Bounds on the magnetization curve of the spin-1/2 Heisenberg antiferromagnet on the line graph of the ruby lattice, J = (1, 1/4, 1, 3/4)

Spins 1/2 sit on the infinite line graph of the ruby lattice (a site on each of its bonds, with two sites joined if those bonds meet). Its 2D cell has twelve sites (A1 to A6, B1 to B6), and B5(−1,0) is B5 shifted by (−1,0) cells. Each cell's 36 bonds form four symmetry classes:
class 1, J₁ = 1: A1–B1, A1–B2, A2–B5(−1,0), A2–B6, A3–B1, A3–B2, A4–B3, A4–B4(0,1), A5–B3(0,−1), A5–B4, A6–B5, A6–B6(1,0) (making squares)
class 2, J₂ = 1/4: A1–B3, A1–B6, A2–B1, A2–B3(−1,0), A3–B4, A3–B5, A4–B2, A4–B6(0,1), A5–B1, A5–B5(0,−1), A6–B2, A6–B4(1,0) (making dodecagons)
class 3, J₃ = 1: A1–A2, A1–A4, A2–A5(−1,1), A3–A5, A3–A6, A4–A6(−1,1) (making hexagons)
class 4, J₄ = 3/4: B1–B4, B1–B6, B2–B3, B2–B5, B3–B5, B4–B6 (making triangles)
H = Σ J Sᵢ·Sⱼ − h Σ Sᶻᵢ counts each bond once, with ħ = 1. Bound the ground-state energy per site e at every h ≥ 0, and the field h* at which all spins become polarized.

Decimal bounds and ranges are rounded outwards (lower ends down, upper ends up), the cone's coefficient of sin²θ up and its highest h down. Gaps come from the rounded bounds.

Let c₁, c₂, c₃, c₄ be the mean of ⟨S·S⟩ over each class, and m that of ⟨Sᶻ⟩, which by site letter is m = (1/2)m(A) + (1/2)m(B). Then e = c₁ + (1/4)c₂ + (1/2)c₃ + (3/8)c₄ − hm. A piece with total spin T has Tᶻ ≤ T, so any rising line under its levels, plotted against T, is an operator inequality in Tᶻ. Averaged over the piece's symmetry copies, it holds for these means in any state. S₁, S₂, … are a piece's spins as listed, and a sum of spins shares its letter with its quantum number.

The bond A1–B1 has levels −3/4, 1/4 at T = 0, 1, so c₁ ≥ max[−3/4, m(A) + m(B) − 3/4].
The bond A1–B3 likewise gives c₂ ≥ max[−3/4, m(A) + m(B) − 3/4].
The bond A1–A2 likewise gives c₃ ≥ max[−3/4, 2m(A) − 3/4].
The bond B1–B4 likewise gives c₄ ≥ max[−3/4, 2m(B) − 3/4].
(a) On the tetrahedron {A1, A2, B1, B6}, T = S₁+S₂+S₃+S₄ gives S₁·S₂ + S₁·S₃ + S₁·S₄ + S₂·S₃ + S₂·S₄ + S₃·S₄ = (1/2)T(T+1) − 3/2. Its lowest level for each T is −3/2, −1/2, 3/2 at T = 0, 1, 2, and Tᶻ averages to 2m(A) + 2m(B). So
  2c₁ + 2c₂ + c₃ + c₄ ≥ max[−3/2, 2m(A) + 2m(B) − 3/2, 4m(A) + 4m(B) − 5/2].
(b) On the four-arm star {A1, A2, A4, B1, B2}, K = S₂+S₃+S₄+S₅ and T = S₁+K give S₁·K = (1/2)T(T+1) − (1/2)K(K+1) − 3/8. Its lowest level for each T is −1, −3/2, 1 at T = 1/2, 3/2, 5/2, and Tᶻ averages to 3m(A) + 2m(B). So
  2c₁ + 2c₃ ≥ max[−3/2, (15/2)m(A) + 5m(B) − 21/4].
(c) On the 5-site piece {B1, A1, A3, B4, B6}, K = S₄+S₅, L = S₂+S₃+K and T = S₁+L give 2S₁·L + S₄·S₅ = T(T+1) − L(L+1) + (1/2)K(K+1) − 3/2. Its lowest level for each T is −11/4, −11/4, 9/4 at T = 1/2, 3/2, 5/2, and Tᶻ averages to 2m(A) + 3m(B). So
  4c₁ + 5c₄ ≥ max[−11/4, 10m(A) + 15m(B) − 41/4].

Minimizing e under these, with c₁ ≤ 1/4, c₂ ≤ 1/4, c₃ ≤ 1/4, c₄ ≤ 1/4, |m(A)| ≤ 1/2 and |m(B)| ≤ 1/2, gives a broken line:
h | optimal c₁, c₂, c₃, c₄ | optimal m(A), m(B) | e ≥
0 to 17/20 | −3/4, −1/40, 0, 1/20 | −2/5, 2/5 | −59/80
17/20 to 7/4 | −4/9, 1/4, −11/36, −7/36 | 1/36, 5/18 | −175/288 − (11/72)h
7/4 to 13/4 | −1/4, 1/4, −1/2, 0 | 1/8, 3/8 | −7/16 − (1/4)h
13/4 to 4 | −1/6, 1/4, −7/12, 1/4 | 1/12, 1/2 | −29/96 − (7/24)h
above 4 | 1/4, 1/4, 1/4, 1/4 | 1/2, 1/2 | 17/32 − (1/2)h
As e is concave in h, and its slope is at least −1/2, only the corners need proof, each by a positive combination of the inequalities:
  h = 0: e = (7/40)c₁ + (1/8)(2c₁ + 2c₂ + c₃ + c₄) + (3/8)(c₁ + c₃) + (1/20)(4c₁ + 5c₄) ≥ −21/160 − 3/16 − 9/32 − 11/80 = −59/80
  h = 17/20: e = (7/40)(c₁ − m(A) − m(B)) + (1/8)(2c₁ + 2c₂ + c₃ + c₄ − 2m(A) − 2m(B)) + (3/8)(c₁ + c₃) + (1/20)(4c₁ + 5c₄) ≥ −21/160 − 3/16 − 9/32 − 11/80 = −59/80
  h = 7/4: e = (1/8)(c₁ − m(A) − m(B)) + (1/2)(−c₂) + (3/8)(2c₁ + 2c₂ + c₃ + c₄ − 2m(A) − 2m(B)) + (1/8)(c₁ + c₃) ≥ −3/32 − 1/8 − 9/16 − 3/32 = −7/8
  h = 13/4: e = (5/8)(c₁ − m(A) − m(B)) + (1/4)(c₃ − 2m(A)) + (1/4)(c₄ − 2m(B)) + (1/8)(2c₁ + 2c₂ + c₃ + c₄ − 4m(A) − 4m(B)) + (1/8)(c₁ + c₃) ≥ −15/32 − 3/16 − 3/16 − 5/16 − 3/32 = −5/4
  h = 4: e = (1/4)(−m(B)) + (3/4)(c₁ − m(A) − m(B)) + (3/8)(c₃ − 2m(A)) + (1/4)(c₄ − 2m(B)) + (1/8)(2c₁ + 2c₂ + c₃ + c₄ − 4m(A) − 4m(B)) ≥ −1/8 − 9/16 − 9/32 − 3/16 − 5/16 = −47/32

Trial states give upper bounds. In the cone state the spins have azimuth 0° at A1, 150° at A2, 30° at A3, 150° at A4, 240° at A5, 240° at A6, 195° at B1, 195° at B2, 315° at B3, 75° at B4, 75° at B5, 315° at B6, advancing by 120° and 240° per cell along the axes, and one polar angle θ. So e ≤ −0.3524 sin²θ + (17/32) cos²θ − (1/2)h cos θ, which is least at cos θ ≈ 0.2829 h, up to 1.
State 1 has each class-1 square at its lowest level with T = Tᶻ = 0: c₁ = −1/2, c₂ = 0, c₃ = 0, c₄ = 0 and m = 0, so e ≤ −1/2.
State 2 has each class-1 square at its lowest level with T = Tᶻ = 1, shared equally by its sites: c₁ = −1/4, c₂ = 1/16, c₃ = 1/16, c₄ = 1/16 and m = 1/4, so e ≤ −23/128 − (1/4)h.
State 3 has all spins up: c₁ = 1/4, c₂ = 1/4, c₃ = 1/4, c₄ = 1/4 and m = 1/2, so e ≤ 17/32 − (1/2)h.

The pieces are added one at a time below. Gaps are relative to 0.500, the size of the trial energy at h = 0. The last column is what the inequalities allow once e is at most the trial energy, before that is rounded.
h | e ≥ from bonds | with (a) | with (b) | with (c) | e ≤ | gap | m over its saturated value
0 | −1.594 | −0.969 | −0.875 | −0.738 | −0.500 (state 1) | 48% | ≤ 0.43
1 | −1.594 | −0.969 | −0.875 | −0.761 | −0.500 (state 1) | 52% | ≤ 0.65
2 | −1.594 | −0.969 | −0.938 | −0.938 | −0.679 (state 2) | 52% | ≤ 0.79
3 | −1.594 | −1.219 | −1.188 | −1.188 | −0.988 (cone) | 40% | 0.23 to 0.96

Above h = 4 the lower bound equals the polarized state's energy, so h* ≤ 4. The cone is lower than that state up to h = 3.534. Small tilts εu, with u = 3, −2, 3, −3, −3, −2, −2, −2, 2, 2, 0, 0 on A1, A2, A3, A4, A5, A6, B1, B2, B3, B4, B5, B6 and reversed with each step along the first axis, do better. As Σ(uᵢ − uⱼ)² is 216, 40, 172 and 48 by class, they change a cell's energy by ε²/2 times hΣSᵢuᵢ² − ΣJSᵢSⱼ(uᵢ − uⱼ)² = 30h − 217/2, which is negative for h < 217/60. So 3.616 ≤ h* ≤ 4.000.